Which occupied and virtual blocks of T1 and T2 matter: 8 electrons in 6 orbitals of the anion [CH2-]C=O

The anion C₂H₃O⁻ (SMILES [CH2-]C=O, with its heavy atoms numbered from the left). Bond lengths in Å: C1–C2 1.35; C2–O 1.26. We keep 8 electrons in 6 localized RHF/cc-pVDZ orbitals, and freeze the other 16. Filled in the mean field: 1 = σ(C1–C2), 2 = sp(O), 3 = π(C2–O), 4 = π(C1–C2). Empty: 5 = π*(C1–C2–O), 6 = σ*(C1–C2).

H = Σ h_pq E_pq + ½ Σ (pq|rs)(E_pq E_rs − δ_qr E_ps), where E_pq = a_p†a_q + b_p†b_q, and a and b annihilate up and down electrons. Our bounds are for this finite model, defined by these rounded integrals, with h_pq = h_qp, (pq|rs) = (qp|rs) = (rs|pq) and all others zero. Repulsion integrals under 3 were replaced by their mean field. All energies are in millihartree.
h11 = −3460, h22 = −3586, h33 = −3196, h44 = −2479, h55 = −2572, h66 = −2210, h12 = 21, h16 = 127, h26 = 14, h34 = −105, h35 = −192, h45 = 213
(11|11) = 762, (11|22) = 256, (11|33) = 315, (11|44) = 503, (11|55) = 493, (11|66) = 677, (22|22) = 860, (22|33) = 641, (22|44) = 221, (22|55) = 365, (22|66) = 273, (33|33) = 647, (33|44) = 266, (33|55) = 415, (33|66) = 328, (44|44) = 457, (44|55) = 408, (44|66) = 482, (55|55) = 496, (55|66) = 498, (66|66) = 657
(13|13) = 3, (14|14) = 62, (15|15) = 24, (16|16) = 143, (23|23) = 87, (25|25) = 27, (26|26) = 5, (34|34) = 12, (35|35) = 89, (36|36) = 4, (45|45) = 98, (46|46) = 26, (56|56) = 36
(11|12) = −4, (11|16) = −11, (11|26) = 9, (11|34) = 20, (11|35) = −72, (11|45) = −10, (22|12) = 4, (22|16) = −37, (22|26) = −19, (22|34) = −15, (22|35) = 166, (22|45) = −61, (33|16) = −51, (33|26) = −11, (33|35) = 123, (33|45) = −74, (44|16) = 35, (44|26) = 6, (44|35) = −55, (44|45) = 43, (55|12) = −4, (55|16) = −51, (55|34) = 23, (55|35) = −31, (55|45) = −53, (66|12) = −3, (66|16) = −9, (66|26) = 6, (66|34) = 17, (66|35) = −67, (66|45) = −5
(12|16) = 4, (12|45) = 3, (13|14) = 6, (13|15) = −8, (13|46) = −6, (13|56) = 7, (14|15) = −10, (14|23) = 3, (14|25) = 6, (14|36) = −11, (14|46) = 12, (14|56) = 40, (15|25) = −5, (15|36) = 6, (15|46) = 21, (15|56) = −15, (16|34) = −26, (16|35) = 10, (16|45) = 90, (23|24) = −10, (23|25) = 46, (24|25) = −6, (25|56) = 4, (26|35) = −6, (26|45) = 3, (34|35) = −18, (34|45) = −28, (36|56) = −10

We want the energy E of the lowest singlet to within 0.04, using only some blocks of the three-index conditions. A block takes each factor from one class of the mean field's orbitals: occupied (o), {1,2,3,4}; virtual (v), {5,6}. The variational 2-RDM (two-electron reduced density matrix) lower bound, or bootstrap, is a semidefinite program. Its unknowns are the one- and two-body moments (expectation values), and it minimizes ⟨H⟩ under conditions that the true state meets. The moments that it finds, the minimizer, need not be those of any state. They can be taken real, and averaged over spin rotations and the changes of orbitals' signs that leave H unchanged. We start with the sum rules ⟨N⟩ = 8, ⟨E_pq N⟩ = 8⟨E_pq⟩ and ⟨S²⟩ = 0, and with ⟨O†O⟩ ≥ 0 for every O that removes two electrons (the P condition), adds two (Q) or moves one (G). At each step we try further conditions, shortlist them, and from that list keep the cheapest that meets the target, or else the cheapest that gains at least nine tenths as much as the best. A new block can be a matrix of its own, or share one with other blocks, which adds the entries between them. If it joins the last matrix that we kept, we count only the rise in cost.

For orbital 1, say, α1 = a1†a1, β1 = b1†b1, α1′ = 1 − α1, n1 = E11, m1 = 2 − n1, S1 is its spin, and z1 and d1 project on zero and double occupation. A configuration lists the number of electrons in each orbital. The upper bound comes from a trial state, here the lowest singlet eigenvector, at −14275.578. Its main configurations, with their weights rounded down, are 222200 97.0%, 222020 1.1%, 122111 0.67%, 220220 0.54%, 022202 0.27%, 222110 0.17%. Numbers are computed in floating point unless they are called proved. Proved bounds are rounded outwards. Unproved energies and gains can be off by 1 in their last digit, as we round them so that they add up. Working uses the printed numbers, an expectation value given without working uses the unrounded moments, and a 0 may be a small number rounded.

Step 1. P, Q and G give −14276.413, which leaves a gap of 0.835. We show a few of the moments, rounded, in units of 10⁻⁴. We mostly pick ones that differ a lot from the trial state's, or that a test below depends on.
moment | meaning | trial state | minimizer
m1m4 | holes in σ(C1–C2) times holes in π(C1–C2) | 74 | 97
m1n6 | holes in σ(C1–C2) times electrons in σ*(C1–C2) | 184 | 200
n5n6 | electrons in π*(C1–C2–O) times electrons in σ*(C1–C2) | 77 | 120
S4·S6 | spin correlation of π(C1–C2) and σ*(C1–C2) | 15 | 22
S5·S6 | spin correlation of π*(C1–C2–O) and σ*(C1–C2) | −25 | −36
E54 | an electron from π(C1–C2) to π*(C1–C2–O) | −521 | −524
E51E64 | electrons from σ(C1–C2) to π*(C1–C2–O) and from π(C1–C2) to σ*(C1–C2) | 238 | 173
Against the trial state, the minimizer changes the terms of H that move no electrons by +1.51. Among the others, it saves most on moving two electrons from σ(C1–C2) and π(C1–C2) to π*(C1–C2–O) and σ*(C1–C2) (−1.42).

To find the numbered tests, we scan thousands of simple three-index inequalities at the minimizer, and pick a few that it breaks, favouring short ones with a large estimated gain.

Erdahl's T2 condition is ⟨O†O + OO†⟩ ≥ 0 for any sum O of products of a creator followed by two annihilators. The three-body terms cancel.
(1) This tests the amplitude for moving a pair from σ(C1–C2) to π(C1–C2) with the T2 operators u = a4†a1a6, v = b4†a1b6 and w = b1†b4a6, writing (u,v) for ⟨u†v + vu†⟩.
(u,u) = ⟨α1α4′α6 + α1′α4α6′⟩ = ⟨½ m1 − ¼ m1m4 − ¼ m1n6 + ¼ m4n6 − ⅓ S1·S4 + ⅓ S1·S6 − ⅓ S4·S6⟩ = ½(134) − ¼(97) − ¼(200) + ¼(110) − ⅓(−28) + ⅓(−44) − ⅓(22) ≈ 7.6
(v,v) = ⟨α1β4′β6 + α1′β4β6′⟩ = ⟨½ m1 − ¼ m1m4 − ¼ m1n6 + ¼ m4n6 + ⅓ S1·S4 − ⅓ S1·S6 − ⅓ S4·S6⟩ = ½(134) − ¼(97) − ¼(200) + ¼(110) + ⅓(−28) − ⅓(−44) − ⅓(22) = 18.25
(w,w) = ⟨β1′β4α6 + β1β4′α6′⟩ = ⟨½ m4 − ¼ m1m4 + ¼ m1n6 − ¼ m4n6 − ⅓ S1·S4 + ⅓ S1·S6 − ⅓ S4·S6⟩ = ½(342) − ¼(97) + ¼(200) − ¼(110) − ⅓(−28) + ⅓(−44) − ⅓(22) ≈ 157
(u,v) = ⟨a4†b6†b4a6⟩ = ⟨−⅔ S4·S6⟩ = −⅔(22) ≈ −14.7
(u,w) = ⟨a4†b4†b1a1⟩ = ⟨½ E41²⟩ = ½(39) = 19.5
(v,w) = 0
For O = 7u + 4v − w, (O,O) = 49(7.6) + 16(18.25) + 157 + 56(−14.7) − 14(19.5) − 8(0) ≈ −275, which is impossible. The trial state gives 130.

T2′ extends T2 by letting each of its two squares add its own single annihilators, on any of the same orbitals, to O.
(2) This tests the amplitude for moving two electrons from π(C1–C2) and π*(C1–C2–O) to σ(C1–C2) and σ*(C1–C2) with the T2′ operators u = E51a6, v = E64a6 and w = m1a4.
(u,u) = ⟨n6 + ½ m1n5 − ½ m1n6 − ½ n5n6 − 2 S1·S5⟩ = 141 + ½(105) − ½(200) − ½(120) − 2(20) = −6.5, which is already impossible
(v,v) = ⟨n6 − d6 − 2 S4·S6⟩ = 141 − 32 − 2(22) = 65
(w,w) = ⟨m1 + 2 z1⟩ = 134 + 2(32) = 198
(u,v) = ⟨E64E15⟩ = −9
(u,w) = ⟨½ E64E15⟩ = ½(−9) = −4.5
(v,w) = ⟨−½ m1n6⟩ = −½(200) = −100
For O = 5u + 2v + w, (O,O) = 25(−6.5) + 4(65) + 198 + 20(−9) + 10(−4.5) + 4(−100) = −329.5, which is impossible. The trial state gives 231.

T1 is like T2, but for products of three annihilators.
A condition's cost is its number of Lagrange multipliers: one for an equation or inequality, and r(r + 1)/2 for each spin block with r rows, which makes 2034 for P, Q and G. Its least eigenvalue is that of its matrix at the current minimizer, in the moments' units, with a row for each distinct product of operators. Its gain is the rise in the bound when we add it and solve again.
condition | cost | least eigenvalue | gain
T1 on ooo | 220 | 9719 | 0.000
T1 on oov | 606 | −6.0 | 0.057
T1 on ovv | 146 | −4.0 | 0.072
T1 on vvv | 3 | 9714 | 0.000
T2 on o†oo | 2380 | −0.71 | 0.006
T2 on o†ov | 2608 | −7.3 | 0.275
T2 on o†vv | 146 | 9708 | 0.000
T2 on v†oo | 606 | 9705 | 0.000
T2 on v†ov | 664 | −7.2 | 0.193
T2 on v†vv | 39 | 14 | 0.000
We keep T2 on o†ov, and the gap falls to 0.560.

Step 2. The unit is now 10⁻⁵.
moment | meaning | trial state | minimizer
m4 | holes in π(C1–C2) | 3318 | 3454
m1n6 | holes in σ(C1–C2) times electrons in σ*(C1–C2) | 1842 | 1937
m4n5 | holes in π(C1–C2) times electrons in π*(C1–C2–O) | 5706 | 5987
n5n6 | electrons in π*(C1–C2–O) times electrons in σ*(C1–C2) | 768 | 901
E51E64 | electrons from σ(C1–C2) to π*(C1–C2–O) and from π(C1–C2) to σ*(C1–C2) | 2380 | 2028

(3) This tests the amplitude for moving two electrons from π(C1–C2) and π*(C1–C2–O) to σ(C1–C2) and σ*(C1–C2) with the T2 operators u = b5†a1a6, v = b1†a1a4 and w = b1†a4a6.
(u,u) = ⟨α1β5′α6 + α1′β5α6′⟩ = ⟨½ n6 + ¼ m1n5 − ¼ m1n6 − ¼ n5n6 + ⅓ S1·S5 + ⅓ S1·S6 + ⅓ S5·S6⟩ = 25
(v,v) = ⟨α1β1′α4 + α1′β1α4′⟩ = ⟨½ m1 − z1 + ⅔ S1·S4⟩ = 188
(w,w) = ⟨β1′α4α6 + β1α4′α6′⟩ = ⟨½ m4 − ¼ m1m4 + ¼ m1n6 − ¼ m4n6 + ⅓ S1·S4 + ⅓ S1·S6 + ⅓ S4·S6⟩ = 1585
(u,v) = ⟨−a6†b1†b5a4⟩ = ⟨−⅙ E14E65 − ⅓ E64E15⟩ = 72
(u,w) = ⟨−a4†b5†b1a1⟩ = ⟨−½ E41E51⟩ = 12
(v,w) = ⟨−a6†a1β1′ + a6†a1α4′⟩ = ⟨−½ E61m1 + ⅙ E61m4 + ⅙ E64E41⟩ = 232
For O = 15u − 7v + w, (O,O) = 225(25) + 49(188) + 1585 − 210(72) + 30(12) − 14(232) = −1586, which is impossible. The trial state gives 1178.

(4) This tests the amplitude for moving a pair from σ(C1–C2) to π(C1–C2) with the T1 operators u = a1b1a6, v = b4a5a6 and w = a4b4a6.
(u,u) = ⟨α1β1α6 + α1′β1′α6′⟩ = ⟨½ n6 + z1 − ½ m1n6⟩ = 32
(v,v) = ⟨β4α5α6 + β4′α5′α6′⟩ = ⟨½ m4 − ¼ m4n5 − ¼ m4n6 + ¼ n5n6 − ⅓ S4·S5 − ⅓ S4·S6 + ⅓ S5·S6⟩ = 250
(w,w) = ⟨α4β4α6 + α4′β4′α6′⟩ = ⟨½ n6 + z4 − ½ m4n6⟩ = 1511
(u,v) = ⟨−a5†b4†b1a1⟩ = ⟨−½ E41E51⟩ = 12
(u,w) = ⟨a4†b4†b1a1⟩ = ⟨½ E41²⟩ = 190
(v,w) = ⟨a5†a4β4′ − a5†a4α6⟩ = ⟨½ E54m4 − ⅙ E54n6 + ⅙ E64E56⟩ = 420
For O = 15u + 4v − 3w, (O,O) = 225(32) + 16(250) + 9(1511) + 120(12) − 90(190) − 24(420) = −941, which is impossible. The trial state gives 2964.

From here on we list a block on its own only if its least eigenvalue is negative, and among the six lowest for single blocks. We try only a few shared matrices: up to five that add a block to the last matrix that we kept and, from step 3, up to two that pair new blocks of the other type, T1 or T2. Where there are more to choose from, we compare their least eigenvalues, and favour low ones. We solve with 14 conditions, and list 6.
condition | cost | least eigenvalue | gain
T2 on v†ov | 664 | −4.1 | 0.001
T2 on o†ov and o†oo in one matrix | 7244 | −44 | 0.126
T2 on o†ov and o†vv in one matrix | 1298 | −25 | 0.090
T2 on o†ov and v†oo in one matrix | 3038 | −15 | 0.112
T2 on o†ov and v†ov in one matrix | 3224 | −44 | 0.127
T2 on o†ov and v†vv in one matrix | 615 | −3.1 | 0.012
The last addition has cut the gain of T2 on v†ov from 0.193 to 0.001. We keep T2 on o†ov and v†ov in one matrix, and the gap falls to 0.433.

Step 3. The unit is now 10⁻⁴.
moment | meaning | trial state | minimizer
m4 | holes in π(C1–C2) | 332 | 340
n6 | electrons in σ*(C1–C2) | 132 | 137
z4 | π(C1–C2) empty | 121 | 125
E54² | a pair from π(C1–C2) to π*(C1–C2–O) | −2139 | −2174
E61² | a pair from σ(C1–C2) to σ*(C1–C2) | −1057 | −1080

We solve with 14 conditions, and list 6.
condition | cost | least eigenvalue | gain
T2 on o†ov, v†ov and o†oo in one matrix | 9676 | −1.9 | 0.143
T2 on o†ov, v†ov and o†vv in one matrix | 1874 | −2.1 | 0.150
T2 on o†ov, v†ov and v†oo in one matrix | 4254 | −2.9 | 0.168
T2 on o†ov, v†ov and v†vv in one matrix | 903 | −0.29 | 0.011
T1 on oov and ovv in one matrix | 1312 | −0.78 | 0.004
T1 on oov and vvv in one matrix | 673 | −0.74 | 0.020
We keep T2 on o†ov, v†ov and v†oo in one matrix, and the gap falls to 0.265.

Step 4.
moment | meaning | trial state | minimizer
m1 | holes in σ(C1–C2) | 130 | 134
n5 | electrons in π*(C1–C2–O) | 448 | 453
S1·S6 | spin correlation of σ(C1–C2) and σ*(C1–C2) | −44 | −45
E61² | a pair from σ(C1–C2) to σ*(C1–C2) | −1057 | −1068
E61E54 | electrons from σ(C1–C2) to σ*(C1–C2) and from π(C1–C2) to π*(C1–C2–O) | −1514 | −1546
Against the trial state, the minimizer changes the terms of H that move no electrons by +0.682. Among the others, it saves most on moving two electrons from σ(C1–C2) and π(C1–C2) to π*(C1–C2–O) and σ*(C1–C2) (−0.500), then a pair from σ(C1–C2) to σ*(C1–C2) (−0.160).

We solve with 12 conditions, and list 5.
condition | cost | least eigenvalue | gain
T2 on o†ov, v†ov, v†oo and o†oo in one matrix | 12012 | −1.3 | 0.105
T2 on o†ov, v†ov, v†oo and o†vv in one matrix | 2434 | −0.77 | 0.075
T2 on o†ov, v†ov, v†oo and v†vv in one matrix | 1183 | −0.67 | 0.034
T1 on ooo and ovv in one matrix | 702 | −0.22 | 0.001
T1 on oov and ovv in one matrix | 1312 | −0.13 | 0.002
We keep T2 on o†ov, v†ov, v†oo and o†oo in one matrix, and the gap falls to 0.160.

Step 5. The unit is now 10⁻⁵.
moment | meaning | trial state | minimizer
m1 | holes in σ(C1–C2) | 1302 | 1326
n6 | electrons in σ*(C1–C2) | 1316 | 1339
S4·S5 | spin correlation of π(C1–C2) and π*(C1–C2–O) | −551 | −561
E61² | a pair from σ(C1–C2) to σ*(C1–C2) | −10569 | −10708
E61E54 | electrons from σ(C1–C2) to σ*(C1–C2) and from π(C1–C2) to π*(C1–C2–O) | −15145 | −15351

We solve with 10 conditions, and list 4.
condition | cost | least eigenvalue | gain
T2 on o†ov, v†ov, v†oo, o†oo and o†vv in one matrix | 3554 | −9.9 | 0.130
T2 on o†ov, v†ov, v†oo, o†oo and v†vv in one matrix | 1743 | −5.3 | 0.098
T1 on ooo and ovv in one matrix | 702 | 0.22 | 0.000
T1 on oov and ovv in one matrix | 1312 | 0.72 | 0.000
We keep T2 on o†ov, v†ov, v†oo, o†oo and o†vv in one matrix, and the gap falls to 0.030.

These five additions cost 25652, and meet the target. For comparison, P, Q and G would leave 0.335 with all of T1 at a cost of 2695, or 0.019 with all of T2′ at a cost of 30201.

For the conditions that we kept, the Lagrange multipliers write H as a constant plus terms with nonnegative expectation values (a sum-of-squares certificate, too long to print). Rounding them and the trial state, checking in exact arithmetic and rounding the result outwards proves −14275.609 ≤ E ≤ −14275.578.
Evaluating the certificate in the trial state shows where the remaining gap is, rounded so as to add up: 0.002 in Q, 0.001 in G and 0.027 in T2 on o†ov, v†ov, v†oo, o†oo and o†vv in one matrix. The other condition has under 0.001.